The saturation field of a spin-(½, 1) Heisenberg strip with two sites and two triangles per cell

Each cell n ∈ ℤ has spins aₙ and bₙ of lengths ½ and 1 (ħ = 1), and

H = H₀ − h Sᶻ_total, with H₀ = Σₙ [aₙ·bₙ + bₙ·aₙ₊₁ + aₙ·aₙ₊₁ + aₙ·aₙ₊₂].

Bracket h_sat, the least h at which the polarized state is a ground state.

Upper bounds are rounded up.

The polarized state has ⟨H₀⟩ = 2 × 1/2 + 2 × 1/4 = 1.5 per cell. A magnon (one spin lowered by a step) of momentum k costs an eigenvalue of h + T, where the Hermitian matrix T has

T_aa = −4 + cos k + cos 2k, T_bb = −1, T_ab = 0.5√2 (1 + e^(−ik)).

With u = cos k, det(h + T) = h² + 2u²h + uh − 6h − 2u² − 2u + 4. This is h(h − 3) at k = 0 and (h − 4)(h − 1) at k = π. Over all k, the largest root in h occurs at k ≈ 0.561π. Below it a magnon lowers the energy, so h_sat ≥ h₁ ≈ 5.30592.

For each spin let ν = s − Sᶻ and β = S⁺/√(2s). Then, summing the quadratic form over sites, H = const + β†(h + T)β + V, with

V = Σₙ [ν(aₙ)ν(bₙ) + ν(bₙ)ν(aₙ₊₁) + ν(aₙ)ν(aₙ₊₁) + ν(aₙ)ν(aₙ₊₂) + (h − 1) ν(bₙ)(ν(bₙ) − 1)/2].

Every part is nonnegative at h₁, so h_sat = h₁ exactly.

For comparison, H is the sum of the translates of

K = (1/2) (a₁·b₁ + a₂·b₂ + b₁·a₂ + b₂·a₃ + a₁·a₂ + a₂·a₃) + a₁·a₃ − h[(1/3) (aᶻ₁ + aᶻ₂ + aᶻ₃) + (1/2) (bᶻ₁ + bᶻ₂)],

whose polarized state lies below all its states with 1, 2, 3 and 4 magnons beyond h ≈ 5.420, 4.446, 2.714 and 1.806 respectively (no larger number needs more than the highest of these), so h_sat ≤ 5.420. Adding to K the best terms that cancel between translates gives 5.30593.

With coupling g on aₙ·aₙ₊₂, the cluster a₁…a₄ confirms each h₁ as h_sat to 0.00001:

g | h₁ | reached at
−1 | 4 | k = π
0.25 | 4.0536 | k ≈ 0.735π
0.5 | 4.4177 | k ≈ 0.615π
1.5 | 6.2452 | k ≈ 0.543π
2 | 7.2051 | k ≈ 0.533π
3 | 9.1547 | k ≈ 0.523π